Two-electron density-matrix bounds for chlorine nitrate (NClO₃), (8e, 8o)

The model geometry is planar Cs, with these bond lengths in Å: Cl–O1 1.69; N–O1 1.44; N–O2 1.17; N–O3 1.17. Angles: O2–N–O1 110°, O3–N–O1 116°, Cl–O1–N 116°. Dihedral: O2–N–O1–Cl 180°. H is the Coulomb Hamiltonian of 8 electrons in the 8 natural orbitals of a ¹A′ CASSCF/cc-pVDZ solution, with 20 inner orbitals (16 a′, 4 a″) kept full. This finite model is defined by its integrals in double precision, and its lower bounds say nothing about the continuum.

Orbitals (Cs labels; main atomic weights):
1 (a′): σ(N–O2); O2 2p 49%, N 2s 31%
2 (a′): σ(N–O3); O3 2p 49%, N 2p 31%
3 (a′): σ(N–O1); O1 2p 54%, N 2p 33%
4 (a″): π(N–O3); O3 2p 69%, N 2p 24%
5 (a″): π*(N–O2, N–O3); N 2p 45%, O3 2p 29%
6 (a′): σ*(N–O1); O1 2p 33%, N 2s 23%, N 2p 23%
7 (a′): σ*(N–O3); N 2p 32%, O3 2p 30%, N 2s 13%
8 (a′): σ*(N–O2); O2 2p 35%, N 2p 32%

The determinant Φ with occupations |22220000⟩ lies at −738.2974 hartree. E is H's lowest singlet eigenvalue, in millihartree (mEh) from there, and −E will be called the correlation energy. How closely does each positivity condition bound E, and what does it forbid?

Energy bounds are rounded outwards (lower ones down, upper ones up). The gaps and percentages that follow come from the printed numbers, and are rounded down where marked ≥.

⟨H⟩ is linear in the one- and two-electron density matrices (the moments), so its minimum under conditions that every state obeys is a lower bound, here certified in interval arithmetic. The minimizing moments are called the optimum. With annihilators a, occupations n = a†a and their total N, ⟨B†B⟩ ≥ 0 for any linear combination B of monomials aa (D), a†a† (Q) or a†a (G). For aaa (T1) or a†aa (T2), the three-electron terms cancel in ⟨B†B + BB†⟩ ≥ 0. The moments are spin-invariant, and obey the sum rules ⟨X(N − 8)⟩ = ⟨XS_z⟩ = 0 for X = 1 or a†a. So the 8 electrons form 10 singlet and 18 triplet pairs, as do the 8 holes. The 616 distinct moments fill blocks of these sizes.
operators | A′ | A″
D, Q, spin 0 | 24 | 12
D, Q, spin 1 | 16 | 12
G, spin 0 | 40 | 24
G, spin 1 | 40 | 24
T1, spin 1/2 | 94 | 74
T1, spin 3/2 | 26 | 30
T2, spin 1/2 | 288 | 224
T2, spin 3/2 | 120 | 104

H couples Φ by V = 184 mEh to a function with occupations |22202000⟩ that lies Δ = 1028 above it, so those two alone reach about Δ/2 − √(V² + Δ²/4) = −32. Full CI (924 ¹A′ functions) gives a state Ψ with the leading weights |22220000⟩ 0.935, |22202000⟩ 0.020, |22020200⟩ 0.014, |21211010⟩ 0.0077, |02220002⟩ 0.0031, |21211100⟩ 0.0024 and occupations 1.987, 1.976, 1.960, 1.944, 0.056, 0.040, 0.023, 0.014. Ψ proves E ≤ −135.076 and is numerically exact, so a lower bound's gap to that is its own slack. Among cheaper upper bounds, CISD (87 functions) gives −128.0, CISDT (299 functions) gives −129.0 and CISDTQ (625 functions) gives −134.907.

In the ladder, Pauli caps each spin orbital at one electron. An eigenvalue is the least value of a condition's mean square over B with coefficients of norm 1, and the last column has those below −10⁻⁵ of the next two conditions, at each optimum.
conditions | E ≥ | gap | gap over −E | seconds | eigenvalues
D | −5010 | 4874.924 | 3609% | 0.4 | Q −3.0, G −12
D+Pauli | −3479 | 3343.924 | 2476% | 0.4 | Q −1.0, G −5.9
DQ | −616 | 480.924 | 356% | 0.6 | G −1.2, T1 −0.20
DG | −154.44 | 19.364 | 14% | 0.8 | Q −0.033, T1 −0.031
DQG | −150.59 | 15.514 | 11% | 0.9 | T1 −0.0071, T2 −0.011
DQG+T1 | −139.25 | 4.174 | 3.1% | 1.9 | T2 −0.0017
DQG+T2 | −135.524 | 0.448 | 0.33% | 11 | –
DQG+T1+T2 | −135.524 | 0.448 | 0.33% | 13 | –

D alone lets orbital 1 [σ(N–O2)] hold 3.71 electrons, and Pauli closes 31% of the D gap.

The D+Pauli optimum violates Q, for example on orbital 1 [σ(N–O2)]. For B = a†₁↑a†₁↓, B†B = (1−n₁↑)(1−n₁↓) = 1 − n₁↑ − n₁↓ + n₁↑n₁↓ has the mean 0.004 in Ψ, but −0.911 in that optimum. In all, Q closes 86% of the D+Pauli gap. Imposing this inequality alone gives E ≥ −3361, or 4.1% of the gain from Q.

The DQ optimum violates G, for example on orbitals 5 [π*(N–O2, N–O3)] and 7 [σ*(N–O3)]. For B = a†₅↑a₇↑, B†B = (1−n₅↑)n₇↑ = n₇↑ − n₅↑n₇↑ has the mean 0.010 in Ψ, but −0.032 in that optimum. In all, G closes 97% of the DQ gap. Imposing this inequality alone gives E ≥ −612, or 0.9% of the gain from G. All of G on these 2 orbitals gives E ≥ −608, or 1.7% of that gain.

The DG optimum violates Q, for example on orbitals 3 [σ(N–O1)], 4 [π(N–O3)] and 5 [π*(N–O2, N–O3)]. Take B₁ = a†₅↑a†₅↓, B₂ = a†₄↑a†₄↓ and B₃ = a†₃↑a†₃↓.
rounded mean of | Ψ | DG
B₁†B₁ = (1−n₅↑)(1−n₅↓) = 1 − n₅↑ − n₅↓ + n₅↑n₅↓ | 0.965 | 0.965
B₂†B₂ = (1−n₄↑)(1−n₄↓) = 1 − n₄↑ − n₄↓ + n₄↑n₄↓ | 0.021 | 0.021
B₃†B₃ = (1−n₃↑)(1−n₃↓) = 1 − n₃↑ − n₃↓ + n₃↑n₃↓ | 0.017 | 0.018
B₁†B₂ = a₅↓a₅↑a†₄↑a†₄↓ = a†₄↑a†₄↓a₅↓a₅↑ | −0.142 | −0.149
B₁†B₃ = a₅↓a₅↑a†₃↑a†₃↓ = a†₃↑a†₃↓a₅↓a₅↑ | −0.003 | −0.025
B₂†B₃ = a₄↓a₄↑a†₃↑a†₃↓ = a†₃↑a†₃↓a₄↓a₄↑ | 0.001 | −0.011
For B = B₁ + 5B₂ + 3B₃, the last column gives ⟨B†B⟩ = 0.965 + 25×0.021 + 9×0.018 − 10×0.149 − 6×0.025 − 30×0.011 = −0.318, against 0.235 in Ψ. In all, Q closes 20% of the DG gap. Imposing this 3×3 block alone gives E ≥ −154.32, or 3.1% of the gain from Q. All of Q on these 3 orbitals gives E ≥ −154.30, or 3.6% of that gain.

The DQG optimum violates T1, for example on orbitals 1 [σ(N–O2)], 5 [π*(N–O2, N–O3)] and 8 [σ*(N–O2)]. For B = a₈↑a₅↓a₁↑ (braces are anticommutators), {B†, B} = n₁↑n₅↓n₈↑ + (1−n₁↑)(1−n₅↓)(1−n₈↑) = 1 − n₁↑ − n₅↓ − n₈↑ + n₁↑n₅↓ + n₁↑n₈↑ + n₅↓n₈↑ has the mean 0.0013 in Ψ, but −0.0016 in that optimum. In all, T1 closes 73% of the DQG gap. Imposing this inequality alone gives E ≥ −150.51, or 0.7% of the gain from T1. All of T1 on these 3 orbitals gives E ≥ −150.49, or 0.9% of that gain.

The DQG optimum violates T2, for example on orbitals 2 [σ(N–O3)], 3 [σ(N–O1)], 4 [π(N–O3)], 5 [π*(N–O2, N–O3)] and 6 [σ*(N–O1)]. Take B₁ = a†₄↑a₃↑a₂↑ and B₂ = a†₅↑a₆↑a₃↑.
rounded mean of | Ψ | DQG
{B₁†, B₁} = n₂↑n₃↑(1−n₄↑) + (1−n₂↑)(1−n₃↑)n₄↑ = n₄↑ + n₂↑n₃↑ − n₂↑n₄↑ − n₃↑n₄↑ | 0.0255 | 0.0300
{B₂†, B₂} = n₃↑(1−n₅↑)n₆↑ + (1−n₃↑)n₅↑(1−n₆↑) | 0.0036 | 0.0000
{B₁†, B₂} = −[n₃↑ + (1−n₃↑)]a†₂↑a†₅↑a₆↑a₄↑ = −a†₂↑a†₅↑a₆↑a₄↑ | −0.0062 | −0.0074
In the last column B₂ has a mean square of about zero, which by Cauchy–Schwarz leaves no room for such a cross term. For B = B₁ + 3B₂, ⟨B†B + BB†⟩ = 0.0300 + 9×0.0000 − 6×0.0074 = −0.0144, against 0.0207 in Ψ. In all, T2 closes 97% of the DQG gap. Imposing this 2×2 block alone gives E ≥ −150.50, or 0.6% of the gain from T2. All of T2 on these 5 orbitals gives E ≥ −149.79, or 5.3% of that gain.

T2 closes 89% of the DQG+T1 gap. Its eigenvalue −0.0017 at that optimum belongs to B = 0.60 n₅↑a₄↑ + 0.32 n₅↓a₄↑ + 0.28 a†₅↓a₅↑a₄↓ − 0.23 n₄↓a₄↑ − 0.19 a†₄↓a₅↓a₅↑ + …

The optima's moments, here and above, are uncertified. In this selection, n with no arrow counts both spins, and S is an orbital's spin.
rounded mean of | Ψ | DQG+T1+T2 | DQG+T1 | DQG | DQ
n₁ | 1.987 | 1.986 | 1.985 | 1.981 | 1.893
n₂ | 1.976 | 1.975 | 1.974 | 1.973 | 1.855
n₃ | 1.960 | 1.960 | 1.958 | 1.958 | 1.854
n₄ | 1.944 | 1.944 | 1.941 | 1.936 | 1.852
n₅ | 0.056 | 0.057 | 0.059 | 0.064 | 0.148
n₆ | 0.040 | 0.041 | 0.043 | 0.043 | 0.146
n₇ | 0.023 | 0.024 | 0.025 | 0.027 | 0.144
n₈ | 0.014 | 0.014 | 0.014 | 0.017 | 0.107
a†₅↑a†₅↓a₄↓a₄↑ | −0.142 | −0.142 | −0.144 | −0.145 | −0.314
a†₆↑a†₆↓a₃↓a₃↑ | −0.120 | −0.121 | −0.123 | −0.128 | −0.206
a†₈↑a†₈↓a₁↓a₁↑ | −0.057 | −0.058 | −0.058 | −0.065 | −0.145
S₄·S₅ | −0.008 | −0.008 | −0.008 | −0.008 | −0.006
S₂·S₇ | −0.006 | −0.005 | −0.006 | −0.006 | 0.000

So −135.524 ≤ E ≤ −135.076. CISD provably holds at least 128.0/150.59 ≥ 84.9% of the correlation energy by DQG, and 128.0/135.524 ≥ 94.4% by DQG+T1+T2.